Quantum Max Cut on a square orthobicupola, with weights

On 16 qubits, hᵢⱼ = (1 − SWAPᵢⱼ)/2 projects on a singlet. Bound the top eigenvalue λ of Σ w hᵢⱼ over the 32 edges:
w = 3 on 1–2, 3–4, 5–6, 7–8
w = 2 on 9–10, 9–12, 10–11, 11–12, 13–14, 13–16, 14–15, 15–16
w = 1 on 1–8, 1–9, 1–13, 2–3, 2–9, 2–13, 3–10, 3–14, 4–5, 4–10, 4–14, 5–11, 5–15, 6–7, 6–11, 6–15, 7–12, 7–16, 8–12, 8–16

Bounds are rounded outwards (lower ones down, upper ones up). Percentages come from the printed bounds, and the share of λ that the matching achieves is rounded down.

Any state's score bounds λ from below. A maximum cut, {1,3,5,7,10,12,14,16} | {2,4,6,8,9,11,13,15}, misses 2–9, 2–13, 3–10, 3–14, 6–11, 6–15, 7–12, 7–16, and scores 40/2 as a product state. Singlets on the matching 1–2, 3–4, 5–6, 7–8, 9–10, 11–12, 13–16, 14–15 leave 1/4 on the other edges, and score 20 + 28/4 = 27.

From above, a star of d edges has Σh ≤ (d+1)/2, so the positive parts of 2⟨h⟩ − 1 form a fractional matching. Its dual, yᵢ + yⱼ ≥ w with y = 3 on {3,8}, 2 on {2,6,10,12} and 1 on {1,5,13,14,15,16} (0 elsewhere), gives λ ≤ (48 + 20)/2 = 34.

Squares of Hermitian operators are nonnegative, and expand by h² = h and {hᵢⱼ, hᵢₖ} = (hᵢⱼ + hᵢₖ − hⱼₖ)/2. Images are under the 16 symmetries generated by (9 13)(10 14)(11 15)(12 16), (1 2)(3 8)(4 7)(5 6)(10 12)(14 16) and (1 3 5 7)(2 4 6 8)(9 10 11 12)(13 14 15 16).
  (10 − 7h₁,₂ − 5h₁,₈ − (h₁,₉ + h₁,₁₃))² = 100 − 66.5h₁,₂ − 52.5h₁,₈ − 12.5(h₁,₉ + h₁,₁₃) − 17.5h₂,₈ − 3.5(h₂,₉ + h₂,₁₃) − 2.5(h₈,₉ + h₈,₁₃) − 0.5h₉,₁₃, weight 3, 8 images
  (3 − 2(h₉,₁₀ + h₉,₁₂))² = 9 − 6(h₉,₁₀ + h₉,₁₂) − 2h₁₀,₁₂, weight 53, 8 images
  (3 − 2(h₁,₂ + h₁,₉ + h₂,₉))² = 9 − 6(h₁,₂ + h₁,₉ + h₂,₉), weight 45, 8 images
The weighted sum is ≥ 0, with constant 8×3×100 + 8×53×9 + 8×45×9 = 9456. Dropping non-edges, each coefficient of −h should reach 318w:
  1–2, 3–4, 5–6, 7–8: 2×3×66.5 + 2×45×6 = 939, short by 15 each
  1–8, 2–3, 4–5, 6–7: 2×3×52.5 = 315, short by 3 each
  16 edges like 1–9: 3×12.5 + 3×3.5 + 45×6 = 318
  8 edges like 9–10: 2×53×6 = 636
Since h ≤ 1, λ ≤ (9456 + 72)/318 < 29.9623.

Diagonalization certifies 29.1521 ≤ λ ≤ 29.1522. Measured from the lower end, the stars are 17% off and these squares 2.8%. At level k of a hierarchy, a semidefinite program finds the best sum of squares of degree-k polynomials in Paulis or swaps:
  Pauli level 1 (15 moments): λ ≤ 38.0001, 30% off
  swap level 1 (431 moments, 0.2 s): λ ≤ 29.2020, 0.17% off
  Pauli level 2 (431 moments, 0.8 s): λ ≤ 29.1625, 0.036% off

Uncertified ⟨h⟩ at swap level 1 (in brackets, the top eigenstate), for one edge of each symmetry class: 0.97 (0.98) on 1–2, 0.36 (0.33) on 1–8, 0.26 (0.25) on 1–9, 0.75 (0.75) on 9–10.

Total spin 8 scores 0. For each lower total spin S, the top eigenvalue, and its bound from swap level 1 with ⟨hS²⟩ = S(S+1)⟨h⟩ imposed:
  S = 7, irrep [15,1], dimension 16 − 1 = 15: x/2 ≈ 5.303, where x² − 14x + 36 = 0; bound 5.765
  S = 6, irrep [14,2], dimension 120 − 16 = 104: 10.339; bound 11.383
  S = 5, irrep [13,3], dimension 560 − 120 = 440: 14.880; bound 16.427
  S = 4, irrep [12,4], dimension 1820 − 560 = 1260: 18.989; bound 20.632
  S = 3, irrep [11,5], dimension 4368 − 1820 = 2548: 22.512; bound 24.049
  S = 2, irrep [10,6], dimension 8008 − 4368 = 3640: 25.153; bound 26.638
  S = 1, irrep [9,7], dimension 11440 − 8008 = 3432: 27.159; bound 28.370
  S = 0, irrep [8,8], dimension 12870 − 11440 = 1430: 29.152; bound 29.202
Only S = 0 has a bound reaching λ.

By the printed squares alone, the matching achieves 27/29.9623 ≥ 90.1% of λ.